Second-order bounds on the C2–C5 spin correlation in fumaronitrile

Fumaronitrile, C₄H₂N₂, is the planar all-trans zigzag CH(CN)–CH(CN), numbered 1 to 2 in that order, with C3–N4 on C1 and C5–N6 on C2. Its chain bonds lie in the yz plane at ±30° to +y, with the even atoms towards +z, and all its angles are 120° (180° at a triple bond), with the zigzag continued by the CN on C1 and the CN on C2. Its bonds, and their symmetric copies, are C1–C2 = 1.35, C1–C3 = 1.43, C3–N4 = 1.16 and C–H = 1.09 Å. Ĥ is the Coulomb Hamiltonian of 6 π electrons (34 more are frozen) in 6 orbitals: π₁² π₂² π₃² of Hartree–Fock (RHF) in cc-pVDZ, and the 3 virtual π combinations closest to the STO-3G space. Its rounded integrals define a finite-basis problem, not the continuum one. Energies are in Eh, with totals counted from E(RHF) = −261.513 Eh. The Fock levels are π₁ −0.565 (20% each on C1 and C2), π₂ −0.516 (25% each on C3 and C5), π₃ −0.410 (27% each on C1 and C2), π₄ 0.104 (30% each on C1 and C2), π₅ 0.324 (27% each on C3 and C5) and π₆ 0.399 (20% each on C3 and C5). Percentages are uncertified weights of orbitals on atoms and, below, of vectors in excitations i → a of the RHF determinant (only the largest are listed).

ψ is the lowest of 92 ¹Ag states (in C₂h), and A is the C2–C5 spin correlation, the scalar product of the π spins on the two atoms, averaged over its C₂h images. Operators are projected on these states. Atomic orbitals are the valence STO-3G functions, projected on the active orbitals and Löwdin-orthogonalized. Enclose ⟨A⟩ in ψ with a width quadratic in the error of the trial states φ: configuration interaction truncated by excitation rank. A sharp floor under the second level may be used. Bounds are rounded outwards. Widths are taken from the printed bounds; other table entries, intermediate steps and diagnostics use unrounded values.

As exceptions, shares of the width and ratios quoted in the text come from the printed numbers. The bound s on the sine of φ's angle to ψ is rounded up.

On the ¹Ag states, verified factorizations give A₋ = −0.75 ≤ A ≤ A₊ = 0.25. The second ¹Ag level (34% π₂ → π₄), rounded down, is β = 0.271. A verified Cholesky factorization of Ĥ − β plus a rank-one term proves that only ψ lies below it (this step needs the whole matrix, and is not timed below). Let E and a be the means in φ, r = (Ĥ − E)φ, σ = ‖r‖ and f = (A − a)φ. By Temple and Eckart, the sine of φ's angle to ψ is at most s = σ/√(σ² + (β − E)²).

For x ⊥ φ, subtracting [Ĥ, |x⟩⟨φ| − |φ⟩⟨x|] from A leaves ⟨A⟩ unchanged since ψ is an eigenstate (the hypervirial theorem). In φ, the mean becomes a′ = a − 2⟨r, x⟩ and the spread ρ = ‖f − Kx‖, where K is Ĥ − E projected off φ. Splitting ψ along and across φ then puts ⟨A⟩ between a′ ∓ 2sρ + s²(A∓ − a′ ∓ 2σ‖x‖), and solving Kx ≈ f removes the term linear in s.

CISDTQ has E = −0.0810 and σ = 0.01354, so s = 0.01354/√(0.01354² + 0.3520²) ≈ 0.0385. It has a = −0.05099, ‖f‖ = 0.2318 and ⟨r, f⟩ = 1.23×10⁻⁵. On f, K has mean 0.56093 and root mean square 0.62990, so the best multiple is x = (0.56093/0.62990²) f = 1.41 f, with ρ = 0.2318×√(1 − (0.56093/0.62990)²) ≈ 0.105. With x minimizing ρ among m vectors f, Kf, …:
m | ms | ρ | ‖x‖ | a′ | 2sρ | lower | upper
0 | – | 0.232 | 0 | −0.05099 | 0.0178 | −0.070 | −0.032
1 | 0.8 | 0.105 | 0.328 | −0.05102 | 0.00811 | −0.061 | −0.042
2 | 2 | 0.0438 | 0.482 | −0.05092 | 0.00337 | −0.0554 | −0.0470
4 | 4 | 0.00691 | 0.534 | −0.05095 | 0.000531 | −0.0526 | −0.0499
8 | 5 | 0.000267 | 0.536 | −0.05097 | 2.06×10⁻⁵ | −0.0521 | −0.0504
16 | 8 | 1.94×10⁻⁷ | 0.536 | −0.05097 | 1.49×10⁻⁸ | −0.0521 | −0.0505

At m = 8 the bounds are −0.05097 − 2.06×10⁻⁵ − 0.00148×(0.699 + 0.015) and −0.05097 + 2.06×10⁻⁵ + 0.00148×(0.301 + 0.015). The two terms in ρ are then 2.4% of the width, against 94% at m = 0. The last x is 16% π₃² → π₄², 16% π₂ π₃ → π₄ π₅ and 13% π₂ → π₄, and its largest contributions to a′ − a are −4.6×10⁻⁵ (π₁² π₂² π₃² → π₄² π₅² π₆²), 2.2×10⁻⁵ (π₁² π₂ π₃² → π₄ π₅² π₆²) and 1.9×10⁻⁵ (π₁² π₂² π₃ → π₄² π₅ π₆²).

Diagonalization gives −0.0510, from which these errors are counted. Each row uses the first m within 15% of its best width (before clipping to A's range), and the last column divides its width by 0.0211, the distance from RHF's −0.0299 to the uncertified true −0.0510 (A₋ or A₊ marks a bound no better than that):
φ | dimension | σ | s | error of a | of the last a′ | width at m = 0 | m used | lower | upper | relative width
RHF | 1 | 0.260 | 0.692 | 0.021 | 0.0017 | 0.87 | 2 | −0.55 | A₊ | 38
CISD | 30 | 0.0857 | 0.240 | 0.0017 | 0.00010 | 0.28 | 8 | −0.097 | −0.028 | 3.3
CISDT | 62 | 0.0839 | 0.235 | 0.0029 | 0.00015 | 0.28 | 8 | −0.095 | −0.029 | 3.1
CISDTQ | 87 | 0.0135 | 0.0385 | −2.2×10⁻⁵ | −2.2×10⁻⁶ | 0.038 | 8 | −0.0521 | −0.0504 | 0.081
CISDTQ5 | 91 | 0.0125 | 0.0354 | 4.4×10⁻⁵ | −4.4×10⁻⁷ | 0.035 | 8 | −0.0519 | −0.0505 | 0.066

From CISD to CISDTQ5, s falls 6.8-fold, the plain width 8.0-fold and the corrected one 49-fold. The RHF value, −0.02995, is first excluded by CISDTQ, and CISDTQ5 proves that correlation in this space lowers ⟨A⟩ by 0.0205 to 0.0220. ⟨A⟩ is negative, as CISD is the first to prove.

Changing C1–C2 from 1.35 Å, with new orbitals, CISDTQ5 gives:
C1–C2 | RHF | range | s | m | ρ | a′ | lower | upper
1.20 Å | −0.024 | [−0.75, 0.25] | 0.028 | 8 | 0.00020 | −0.03930 | −0.03985 | −0.03906
1.50 Å | −0.036 | [−0.75, 0.25] | 0.046 | 8 | 0.00033 | −0.0637 | −0.0652 | −0.0629
1.60 Å | −0.039 | [−0.75, 0.25] | 0.053 | 8 | 0.00035 | −0.0724 | −0.0744 | −0.0714

So ⟨A⟩ falls at each step from 1.20 Å to 1.60 Å.